The π–π dispersion coefficient between phosphinine and divinyl ether

Phosphinine, C₅H₅P, is the planar ring P–CH–CH–CH–CH–CH, numbered 1 to 6 in that order. The ring atoms lie on a circle in the yz plane, with z pointing from its centre to P1 and numbers increasing from +z towards +y, and outside bonds are radial. Its bonds, and their symmetric copies, are P1–C2 = 1.74, C2–C3 = 1.40, C3–C4 = 1.40 and C–H = 1.09 Å. It is described by 6 π electrons (44 more are frozen) in 6 orbitals: π₁² π₂² π₃² of Hartree–Fock (RHF) in cc-pVDZ, and the 3 virtual π combinations closest to the STO-3G space.

Divinyl ether, C₄H₆O, is the planar all-trans zigzag CH₂–CH–O–CH–CH₂, numbered 1 to 5 in that order. Its chain bonds lie in the yz plane at ±30° to +y, with the even atoms towards +z, and all its angles are 120°. Its bonds, and their symmetric copies, are C1–C2 = 1.34, C2–O3 = 1.36 and C–H = 1.09 Å. It is described by 6 π electrons (32 more are frozen) in 5 orbitals: π₁² π₂² π₃² of Hartree–Fock (RHF) in cc-pVDZ, and the 2 virtual π combinations closest to the STO-3G space.

Each is in the lowest totally symmetric singlet state of its Coulomb Hamiltonian, whose rounded integrals define a finite-basis problem. Let s and ω be the squared transition dipoles along an axis i and the excitation energies of phosphinine, s′ and ω′ those of divinyl ether along j, and X_ij = Σss′/(ω + ω′). Bound the dispersion energy −C₆/R⁶ in atomic units from moments of the two spectra. Bounds are rounded outwards. Widths are taken from the printed bounds; other table entries, intermediate steps and diagnostics use unrounded values.

As exceptions, the intervals for C₆, the geometric mean and Tang's rule come from other printed intervals. So does any percentage after “at least”, which is rounded down.

In each energy, 1/(ω + ω′) has derivatives of alternating sign. So Gauss's rule from k Lanczos steps (a₁ is the mean ω, b₁ its spread) bounds X from below, and Radau's, with one more line at the gap Δ, from above. The ground states and gaps come from untimed diagonalizations, and are then verified. Each row gives a spectrum's main excitation, its moments, and both rules as strengths at energies (π orbitals give no dipole along x):
spectrum | largest part | Δ | Σs | a₁ | b₁ | Radau, k = 1 | a₂ | Gauss, k = 2
phosphinine, z | 52% π₃ → π₄ | 0.324 | 5.166 | 0.3999 | 0.0786 | 2.673 at 0.3240, 2.493 at 0.4814 | 0.7174 | 4.897 at 0.3815, 0.268 at 0.7358
phosphinine, y | 48% π₃ → π₅ | 0.223 | 4.780 | 0.4102 | 0.0592 | 0.435 at 0.2230, 4.345 at 0.4290 | 0.8748 | 4.705 at 0.4028, 0.074 at 0.8822
divinyl ether, y | 76% π₃ → π₄ | 0.412 | 4.299 | 0.4217 | 0.0378 | 4.034 at 0.4120, 0.265 at 0.5692 | 0.6933 | 4.221 at 0.4165, 0.079 at 0.6985
divinyl ether, z | 43% π₂ → π₄ | 0.405 | 1.095 | 0.5562 | 0.0952 | 0.311 at 0.4050, 0.784 at 0.6162 | 0.7458 | 0.934 at 0.5166, 0.161 at 0.7853

The gaps alone give X_zy ≤ 5.166×4.299/(0.324 + 0.412) ≈ 30.2, and the means give X_zy ≥ 5.166×4.299/(0.3999 + 0.4217) ≈ 27.0. The two-line Radau spectra give X_zy ≤ 2.673×4.034/0.7360 + 2.673×0.265/0.8932 + 2.493×4.034/0.8934 + 2.493×0.265/1.0506 ≈ 27.4, and the Gauss ones X_zy ≥ 4.897×4.221/0.7980 + 4.897×0.079/1.0800 + 0.268×4.221/1.1523 + 0.268×0.079/1.4343 ≈ 27.2. Averaged over orientations, C₆ = ⅔(X_zy + X_zz + X_yy + X_yz).
k | Lanczos ms | X_zy | X_zz | X_yy | X_yz | C₆ | width/middle
1 | 0.5 | [27.03, 27.33] | [5.91, 6.03] | [24.70, 24.91] | [5.415, 5.501] | [42.03, 42.52] | 1.2%
2 | 0.8 | [27.254, 27.270] | [5.9965, 6.0022] | [24.8201, 24.8261] | [5.4740, 5.4777] | [42.363, 42.384] | 0.050%
3 | 1 | [27.2663, 27.2676] | [6.00012, 6.00047] | [24.8237, 24.8241] | [5.47606, 5.47627] | [42.3774, 42.3790] | 0.0038%

From k = 2, taking only phosphinine to k = 3 closes 56% of the unrounded width, and taking only divinyl ether there closes 37%.

At a fixed orientation, the pair of axes along the separation (listed first) counts four times and each transverse pair once. For example:
axes of phosphinine | parallel axes of divinyl ether | C₆ | k = 3
x, y, z | x, y, z | X_yy + X_zz | [30.8238, 30.8246]
x, y, z | x, z, y | X_yz + X_zy | [32.7423, 32.7439]
x, y, z | z, x, y | X_zy | [27.2663, 27.2676]
x, y, z | y, x, z | X_zz | [6.00012, 6.00047]
z, x, y | x, y, z | X_yz | [5.47606, 5.47627]
z, x, y | x, z, y | X_yy | [24.8237, 24.8241]
z, x, y | z, x, y | X_yy + 4X_zz | [48.8241, 48.8260]

With up to 14 steps, the like pairs' coefficients are C in [82.338, 82.339] (phosphinine) and C′ in [21.866, 21.867] (divinyl ether). Their geometric mean, [42.431, 42.433], is an upper bound by Cauchy–Schwarz, and is at least 0.12% too high. With the mean polarizabilities α in [16.682, 16.683] and α′ in [8.1788, 8.1789], Tang's rule 2CC′/(Cα′/α + C′α/α′) gives [42.378, 42.380], which overlaps the enclosure.